A trapped particle with a non-parabolic dispersion

(a) A particle in two dimensions has the energy K + r², with ħ = 1 and K = 9√(1 + p²), where p is the size of its momentum. Enclose its lowest level, written E₀.
(b) Enclose its lowest level with angular momentum ℓ = 1, written E₀. The rest is as in (a).
(c) Enclose its lowest level with angular momentum ℓ = 3, written E₀. The rest is as in (a).

Bounds are rounded outwards (lower ones down, upper ones up). Gaps and percentages come from the rounded numbers as printed.

(a) In momentum space the trap acts as the kinetic energy and K as the potential. Renaming p as r gives H = −∇² + V. Here V = 9√(1 + r²). The ground state has no node, so work among radial states. Here ∇²ψ = ψ″ + ψ′/r, with weight r. Put y = 1/√(1 + r²) ∈ (0, 1], so that y′ = −ry³, r² = 1/y² − 1 and V = 9/y.

For real W(r), integrating ‖ψ′ + Wψ‖² by parts gives H = A†A + U, with A = d/dr + W and U = V + div W − W², where div W = W′ + W/r. As A†A ≥ 0, E₀ ≥ inf U, and a number lies under U if the difference can be written with no negative term.

With W = ary, U = 9/y − a² + ay + a²y² + ay³, and inf U is largest near a = 2.08. For W = 2ry,
  div W = 2y + 2y³ and W² = 4 − 4y²
  U = 9/y − 4 + 2y + 4y² + 2y³
  y(U − 99/8) = 9 − 131y/8 + 2y² + 4y³ + 2y⁴ = (y − 5/6)²(77/6 + 22y/3 + 2y²) + (19/216 − 17y/216) ≥ 0
so E₀ ≥ 99/8 > 12.37.

With W = r(ay + by²), U = 9/y − a² + (a − 2ab)y + (a² − b²)y² + (2ab + a)y³ + (b² + 2b)y⁴, and inf U is largest near a = 3.78 and b = −1.89. For W = r(37y/10 − 9y²/5),
  div W = 37y/10 + 37y³/10 − 18y⁴/5 and W² = 1369/100 − 333y/25 − 209y²/20 + 333y³/25 − 81y⁴/25
  U = 9/y − 1369/100 + 851y/50 + 209y²/20 − 481y³/50 − 9y⁴/25
  y(U − 511/40) = 9 − 5293y/200 + 851y²/50 + 209y³/20 − 481y⁴/50 − 9y⁵/25 = (y − 3/4)²[(1 − y)(6043/400 + 263y/25 + 9y²/25) + 87911/710400] + (17689/28416)(y − 2217/2660)² ≥ 0
so E₀ ≥ 511/40 > 12.77.

Upper bound. The mean energy of any trial state is at least E₀. Take ψ = φ = y⁴, so that ψ′/φ = −4ry². Averaging over the normalized φ², ⟨yⁿ⁺²⟩/⟨yⁿ⟩ = (n + 6)/(n + 8) and ⟨y⟩ = 6/7 (a ratio of beta functions), so ⟨1/y⟩ = 6/5, ⟨y²⟩ = 3/4 and ⟨y⁴⟩ = 3/5. Then
  kinetic = ⟨16y² − 16y⁴⟩ = 12 − 48/5 = 12/5
  potential = ⟨9/y⟩ = 54/5
and E₀ ≤ 12/5 + 54/5 = 66/5 = 13.2.

So 12.77 ≤ E₀ ≤ 13.20, a gap of 11% of the zero-point energy (3.88). Numerically (uncertified) E₀ ≈ 12.875. On the same scale the lower bounds 12.37 and 12.77 miss it by 13% and 2.7%, and the upper by 8.4%.

(b) Here V = 9√(1 + r²). Writing ψ = re^(iθ)f(r) makes f a radial function in 4 dimensions, with ∇²f = f″ + 3f′/r and weight r³.

For real W(r), integrating ‖f′ + Wf‖² by parts gives H = A†A + U, with A = d/dr + W and U = V + div W − W², where div W = W′ + 3W/r.

With W = ary, U = 9/y − a² + 3ay + a²y² + ay³, and inf U is largest near a = 2.37. For W = 5ry/2,
  div W = 15y/2 + 5y³/2 and W² = 25/4 − 25y²/4
  U = 9/y − 25/4 + 15y/2 + 25y²/4 + 5y³/2
  y(U − 63/4) = 9 − 22y + 15y²/2 + 25y³/4 + 5y⁴/2 = (y − 2/3)²(329/36 + 115y/12 + 5y²/2) + (361/36)(y − 40/57)² ≥ 0
so E₀ ≥ 63/4 = 15.75.

With W = r(ay + by²), U = 9/y − a² + (3a − 2ab)y + (a² − b² + 2b)y² + (2ab + a)y³ + (b² + 2b)y⁴, and inf U is largest near a = 3.91 and b = −2.09. For W = r(63y/16 − 17y²/8),
  div W = 189y/16 − 17y²/4 + 63y³/16 − 17y⁴/4 and W² = 3969/256 − 1071y/64 − 2813y²/256 + 1071y³/64 − 289y⁴/64
  U = 9/y − 3969/256 + 1827y/64 + 1725y²/256 − 819y³/64 + 17y⁴/64
  y(U − 487/30) = 9 − 121871y/3840 + 1827y²/64 + 1725y³/256 − 819y⁴/64 + 17y⁵/64 = (1 − y)[(y − 2/3)²[y(1169/96 − 17y/64) + 4721/768] + 16(y − 5/8)² + 11/8640 + 209y/6912] + 1/60 ≥ 0
so E₀ ≥ 487/30 > 16.23.

Upper bound. Take f = φ = y⁵, so that f′/φ = −5ry². Averaging over the normalized φ², ⟨yⁿ⁺²⟩/⟨yⁿ⟩ = (n + 6)/(n + 10) and ⟨y⟩ = 16/21 (a ratio of beta functions), so ⟨1/y⟩ = 48/35, ⟨y²⟩ = 3/5 and ⟨y⁴⟩ = 2/5. Then
  kinetic = ⟨25y² − 25y⁴⟩ = 15 − 10 = 5
  potential = ⟨9/y⟩ = 432/35
and E₀ ≤ 5 + 432/35 = 607/35 < 17.35.

So 16.23 ≤ E₀ ≤ 17.35, a gap of 15% of the height above the bottom of the well (7.46). Numerically (uncertified) E₀ ≈ 16.456. On the same scale the lower bounds 15.75 and 16.23 miss it by 9.5% and 3.0%, and the upper by 12%.

(c) Here V = 9√(1 + r²). Writing ψ = r³e^(3iθ)f(r) makes f a radial function in 8 dimensions, with ∇²f = f″ + 7f′/r and weight r⁷.

For real W(r), integrating ‖f′ + Wf‖² by parts gives H = A†A + U, with A = d/dr + W and U = V + div W − W², where div W = W′ + 7W/r.

With W = ary, U = 9/y − a² + 7ay + a²y² + ay³, and inf U is largest near a = 2.80. For W = 3ry,
  div W = 21y + 3y³ and W² = 9 − 9y²
  U = 9/y − 9 + 21y + 9y² + 3y³
  y(U − 22) = 9 − 31y + 21y² + 9y³ + 3y⁴ = (y − 1/2)²(20 + 12y + 3y²) + (49/4)(y − 4/7)² ≥ 0
so E₀ ≥ 22.

With W = r(ay + by²), U = 9/y − a² + (7a − 2ab)y + (a² − b² + 6b)y² + (2ab + a)y³ + (b² + 2b)y⁴, and inf U is largest near a = 4.15 and b = −2.44. For W = r(17y/4 − 5y²/2),
  div W = 119y/4 − 15y² + 17y³/4 − 5y⁴ and W² = 289/16 − 85y/4 − 189y²/16 + 85y³/4 − 25y⁴/4
  U = 9/y − 289/16 + 51y − 51y²/16 − 17y³ + 5y⁴/4
  y(U − 271/12) = 9 − 1951y/48 + 51y² − 51y³/16 − 17y⁴ + 5y⁵/4 = (y − 1/2)²[(1 − y)[y(29/2 − 5y/4) + 135/4] + 11/12] + (49/48)(y − 4/7)² ≥ 0
so E₀ ≥ 271/12 > 22.58.

Upper bound. Take f = φ = y⁶, so that f′/φ = −6ry². Averaging over the normalized φ², ⟨yⁿ⁺²⟩/⟨yⁿ⟩ = (n + 4)/(n + 12) and ⟨y⟩ = 128/231 (a ratio of beta functions), so ⟨1/y⟩ = 128/63, ⟨y²⟩ = 1/3 and ⟨y⁴⟩ = 1/7. Then
  kinetic = ⟨36y² − 36y⁴⟩ = 12 − 36/7 = 48/7
  potential = ⟨9/y⟩ = 128/7
and E₀ ≤ 48/7 + 128/7 = 176/7 < 25.15.

So 22.58 ≤ E₀ ≤ 25.15, a gap of 18% of the height above the bottom of the well (14.0). Numerically (uncertified) E₀ ≈ 22.954. On the same scale the lower bounds 22.00 and 22.58 miss it by 6.8% and 2.7%, and the upper by 16%.